Bazley's projection for a perturbed oscillator in two dimensions

(a) A particle in two dimensions has H = −∇² + V with V = V₀ + P, V₀ = r² and P = 4r²/(r² + 2) (ħ²/2m = 1). E₀ is its lowest energy with angular momentum ℓ = 1. Bound E₀ from below using only matrix elements of 1/P.
(b) As in (a), with V₀ = 4r².

Bounds are rounded outwards (lower ones down, upper ones up). Gaps and percentages come from the rounded numbers as printed.

(a) Writing ψ = re^(iθ)f(r) makes f a radial function in 4 dimensions, with ∇²f = f″ + 3f′/r and weight r³.

With V₀ alone the levels are eₙ = 4n + 4, so E₀ ≥ 4. As P > 0, Cauchy–Schwarz gives P ≥ Σ|φᵢ⟩(M⁻¹)ᵢⱼ⟨φⱼ| over the first few eigenfunctions, with Mᵢⱼ = (φᵢ, φⱼ/P). This leaves all other levels unmoved. Here 1/P = 1/4 + 1/(2r²). In units of ‖φ₀‖², integrals are averages over e^(−r²), with ⟨rⁿ⁺²⟩/⟨rⁿ⟩ = (n + 4)/2.

Start with φ₀ = e^(−r²/2):
  M₀₀ = ⟨1/(2r²) + 1/4⟩ = 1/2 + 1/4 = 3/4
The lowest level moves to 4 + 4/3 = 16/3, which is under e₁ = 8 and so bounds E₀.

Add φ₁ = (1 − r²/2)e^(−r²/2), of energy 8 and squared norm 1/2:
  M₀₁ = ⟨1/(2r²) − r²/8⟩ = 1/2 − 1/4 = 1/4
  M₁₁ = ⟨1/(2r²) − 1/4 − r²/8 + r⁴/16⟩ = 1/2 − 1/4 − 1/4 + 3/8 = 3/8
On this span the operator is diag(e) + M⁻¹diag(‖φ‖²) = [[40/7, −4/7], [−8/7, 68/7]]. Its characteristic equation 7E² − 108E + 384 = 0 has no root below 5.55, which is under e₂ = 12 and so bounds E₀.

Add φ₂ = (1 − r² + r⁴/6)e^(−r²/2), of energy 12 and squared norm 1/3:
  M₀₂ = ⟨1/(2r²) − 1/4 − r²/6 + r⁴/24⟩ = 1/2 − 1/4 − 1/3 + 1/4 = 1/6
  M₁₂ = ⟨1/(2r²) − 1/2 − r²/24 + r⁴/8 − r⁶/48⟩ = 1/2 − 1/2 − 1/12 + 3/4 − 1/2 = 1/6
  M₂₂ = ⟨1/(2r²) − 3/4 + r²/6 + r⁴/6 − 5r⁶/72 + r⁸/144⟩ = 1/2 − 3/4 + 1/3 + 1 − 5/3 + 5/6 = 1/4
On this span the operator is diag(e) + M⁻¹diag(‖φ‖²) = [[248/43, −20/43, −8/43], [−40/43, 436/43, −32/43], [−24/43, −48/43, 600/43]]. Its characteristic equation 43E³ − 1284E² + 12000E − 34560 = 0 has no root below 5.645, which is under e₃ = 16 and so bounds E₀.

Upper bound. Take f = (2 + r²)φ with φ = e^(−5r²/6), where the prefactor cancels the denominator of P. Averaging over the normalized φ², ⟨rⁿ⁺²⟩/⟨rⁿ⟩ = 3(n + 4)/10, so ⟨r²⟩ = 6/5, ⟨r⁴⟩ = 54/25 and ⟨r⁶⟩ = 648/125. Then
  norm = ⟨r⁴ + 4r² + 4⟩ = 54/25 + 24/5 + 4 = 274/25
  kinetic = ⟨25r⁶/9 + 40r⁴/9 + 16r²/9⟩ = 72/5 + 48/5 + 32/15 = 392/15
  potential = ⟨r⁶ + 8r⁴ + 12r²⟩ = 648/125 + 432/25 + 72/5 = 4608/125
and E₀ ≤ (392/15 + 4608/125)/(274/25) = 11812/2055 < 5.748.

So 5.645 ≤ E₀ ≤ 5.748, a gap of 6.1% of the shift that P causes (1.68). Numerically (uncertified) E₀ ≈ 5.6825. On the same scale the lower bounds 4.000, 5.333, 5.550 and 5.645 miss it by 100%, 21%, 7.9% and 2.2%, and the upper by 3.9%.

(b) With V₀ alone the levels are eₙ = 2(4n + 4), so E₀ ≥ 8. Here 1/P = 1/4 + 1/(2r²). In units of ‖φ₀‖², integrals are averages over e^(−2r²), with ⟨rⁿ⁺²⟩/⟨rⁿ⟩ = (n + 4)/4.

Start with φ₀ = e^(−r²):
  M₀₀ = ⟨1/(2r²) + 1/4⟩ = 1 + 1/4 = 5/4
The lowest level moves to 8 + 4/5 = 44/5, which is under e₁ = 16 and so bounds E₀.

Add φ₁ = (1 − r²)e^(−r²), of energy 16 and squared norm 1/2:
  M₀₁ = ⟨1/(2r²) − 1/4 − r²/4⟩ = 1 − 1/4 − 1/4 = 1/2
  M₁₁ = ⟨1/(2r²) − 3/4 + r⁴/4⟩ = 1 − 3/4 + 3/8 = 5/8
On this span the operator is diag(e) + M⁻¹diag(‖φ‖²) = [[156/17, −8/17], [−16/17, 292/17]]. Its characteristic equation 17E² − 448E + 2672 = 0 has no root below 9.121, which is under e₂ = 24 and so bounds E₀.

Add φ₂ = (1 − 2r² + 2r⁴/3)e^(−r²), of energy 24 and squared norm 1/3:
  M₀₂ = ⟨1/(2r²) − 3/4 − r²/6 + r⁴/6⟩ = 1 − 3/4 − 1/6 + 1/4 = 1/3
  M₁₂ = ⟨1/(2r²) − 5/4 + 7r²/12 + r⁴/3 − r⁶/6⟩ = 1 − 5/4 + 7/12 + 1/2 − 1/2 = 1/3
  M₂₂ = ⟨1/(2r²) − 7/4 + 5r²/3 − 4r⁶/9 + r⁸/9⟩ = 1 − 7/4 + 5/3 − 4/3 + 5/6 = 5/12
On this span the operator is diag(e) + M⁻¹diag(‖φ‖²) = [[1316/143, −56/143, −16/143], [−112/143, 2524/143, −96/143], [−48/143, −144/143, 3636/143]]. Its characteristic equation 143E³ − 7476E² + 120720E − 588480 = 0 has no root below 9.1628, which is under e₃ = 32 and so bounds E₀.

Upper bound. Take f = (2 + r²)φ with φ = e^(−11r²/8), where the prefactor cancels the denominator of P. Averaging over the normalized φ², ⟨rⁿ⁺²⟩/⟨rⁿ⟩ = 2(n + 4)/11, so ⟨r²⟩ = 8/11, ⟨r⁴⟩ = 96/121 and ⟨r⁶⟩ = 1536/1331. Then
  norm = ⟨r⁴ + 4r² + 4⟩ = 96/121 + 32/11 + 4 = 932/121
  kinetic = ⟨121r⁶/16 + 77r⁴/4 + 49r²/4⟩ = 96/11 + 168/11 + 98/11 = 362/11
  potential = ⟨4r⁶ + 20r⁴ + 24r²⟩ = 6144/1331 + 1920/121 + 192/11 = 50496/1331
and E₀ ≤ (362/11 + 50496/1331)/(932/121) = 47149/5126 < 9.1981.

So 9.1628 ≤ E₀ ≤ 9.1981, a gap of 3.0% of the shift that P causes (1.17). Numerically (uncertified) E₀ ≈ 9.16963. On the same scale the lower bounds 8.0000, 8.8000, 9.1210 and 9.1628 miss it by 100%, 32%, 4.2% and 0.58%, and the upper by 2.4%.